Moment bounds for a linear bridge between formally t₂g¹ and t₂g³ ions

The cluster has eight orbitals and eight electrons, with model parameters in eV:
- ion A: orbitals xz, yz and xy at ε = −0.2, with yz raised by 1; U = 4, J = 0.6
- ligand L: orbitals x and y at ε = 0; no interaction
- ion B: orbitals xz, yz and xy at ε = −6.6, with yz raised by 1; U = 4, J = 0.6
Each atom has Σ εᵢnᵢ + U Σ nᵢ↑nᵢ↓, plus Kanamori's (U − 5J/2)nᵢnⱼ − 2J Sᵢ·Sⱼ + J(c†ᵢ↑c†ᵢ↓cⱼ↓cⱼ↑ + h.c.) for each pair of its orbitals. The hopping −t Σσ (c†ᵢσ cⱼσ + h.c.) has t = 0.6 for A(xz)–L(x), A(yz)–L(y), B(xz)–L(x) and B(yz)–L(y).

E(S) is this finite model's lowest energy with total spin S, measured from −12.4 eV, the rounded minimum without hopping. Do high-degree operators on single atoms or bilinears between atoms give the better lower bound?

Bounds are rounded outwards (lower ones down, upper ones up, after a tiny safety margin that can shift even round values). Gaps and percentages come from the printed numbers, and those marked ≤ are rounded up.

Writing n(s) for n electrons with spin s, the interacting atoms have these lowest energies at and near their fillings:
- A: 0(0) at 0; 1(1/2) at −0.2; 2(0) at 3; 2(1) at 1.8
- B: 2(0) at −9.8; 2(1) at −11; 3(1/2) at −10.966; 3(3/2) at −12.2; 4(0) at −8.652; 4(1) at −9.2

Without hopping, a lowest state has 1(1/2) on A, 4(0) on L and 3(3/2) on B, at −0.2 − 12.2. With it, numerical eigenvectors give E(0) ≤ 0.3293, E(1) ≤ −0.68773, E(2) ≤ −0.69573, E(3) ≤ 1.7640 and E(4) ≤ 7.2001. For certified lower bounds we minimize ⟨H⟩ over symmetric moments that make ⟨X†Y⟩ positive semidefinite for X and Y in one list for the whole cluster, in a state annihilated by Σnᵢ − 8, by the total Sᶻ − S and S⁺, and by operators that lead to an impossible sector. The list always has 1, c, c† and the bilinears within each atom.

One route adds the bilinears between atoms, which gives the D, Q and G conditions. The other makes each interacting atom's density matrix positive, and adds the spin-½ parts of its cubic operators c†cc and quintic ones c†c†ccc, with adjoints, in which just one orbital, a hopping one, appears an odd number of times. For example, with A's orbitals numbered in order, the commutator of c₁↑ with that atom's energy is −0.2c₁↑ + 4n₁↓c₁↑ + 2.2n₂↑c₁↑ + 2.8n₂↓c₁↑ − 0.6S⁻₂c₁↓ + 0.6c†₁↓c₂↓c₂↑ + 2.2n₃↑c₁↑ + 2.8n₃↓c₁↑ − 0.6S⁻₃c₁↓ + 0.6c†₁↓c₃↓c₃↑. Sets that were too large or didn't converge for S = 2 are left out.

constraints | moments for each S | seconds | E(1) ≥ | E(2) ≥ | gap/|E(2)|
atomic density matrices | 378, 378 | 0.5 | −1.015 | −0.889 | 28%
those + cubic | 686, 686 | 0.9 | −0.7531 | −0.7009 | 0.74%
those + cubic + quintic | 3498, 3498 | 36 | −0.7455 | −0.6985 | 0.40%
DQG | 678, 678 | 1.4 | −0.6937 | −0.69603 | 0.043%
DQG + atomic density matrices | 798, 798 | 1.8 | −0.6934 | −0.69603 | 0.043%

For the quintet, which hopping takes down to −0.696 eV, DQG ends within 0.3 meV, while the atomic route leaves 2.77 meV. The trial states put the triplet 8 meV above the quintet, and the table proves at least 2.33 meV. These are some uncertified optimal moments for S = 2, each rounded on its own, where a hop is Σσ (c†c + h.c.).

mean of | first row | with cubic | DQG | last row | trial state, symmetrized
electrons in A(xz) | 0.297 | 0.112 | 0.107 | 0.107 | 0.107
electrons in A(yz) | 0.088 | 0.058 | 0.056 | 0.056 | 0.056
electrons in A(xy) | 0.949 | 1.000 | 1.000 | 1.000 | 1.000
electrons in L(x) | 1.795 | 1.859 | 1.863 | 1.863 | 1.863
electrons in L(y) | 1.870 | 1.922 | 1.925 | 1.925 | 1.925
electrons in B(xz) | 1.000 | 1.031 | 1.030 | 1.030 | 1.030
electrons in B(yz) | 1.000 | 1.019 | 1.019 | 1.019 | 1.019
electrons in B(xy) | 1.000 | 1.000 | 1.000 | 1.000 | 1.000
spin squared on A | 1.169 | 0.919 | 0.912 | 0.912 | 0.911
spin squared on B | 3.699 | 3.656 | 3.657 | 3.657 | 3.658
hop A(xz)–L(x) | 0.950 | 0.877 | 0.866 | 0.866 | 0.866
hop A(yz)–L(y) | 0.741 | 0.653 | 0.643 | 0.643 | 0.643
hop L(x)–B(xz) | 0.620 | 0.367 | 0.363 | 0.363 | 0.362
hop L(y)–B(yz) | 0.483 | 0.285 | 0.282 | 0.282 | 0.282
spin product of A and B | 0.601 | 0.752 | 0.771 | 0.771 | 0.770

Scaling every hopping changes the comparison as follows.

S | factor | E(S) ≤ | with cubic | gap | DQG | gap
1 | 0.25 | −0.047082 | −0.0492 | 4.5% | −0.047170 | 0.19%
1 | 0.5 | −0.18433 | −0.1955 | 6.1% | −0.18516 | 0.45%
1 | 2 | −2.3259 | −2.626 | 13% | −2.3501 | 1.0%
1 | 4 | −7.1873 | −7.836 | 9.0% | −7.2507 | 0.88%
2 | 0.25 | −0.047130 | −0.047154 | 0.051% | −0.047133 | ≤0.01%
2 | 0.5 | −0.18503 | −0.18541 | 0.21% | −0.18506 | ≤0.02%
2 | 2 | −2.3836 | −2.4208 | 1.6% | −2.3858 | 0.092%
2 | 4 | −7.1924 | −7.2780 | 1.2% | −7.1973 | 0.068%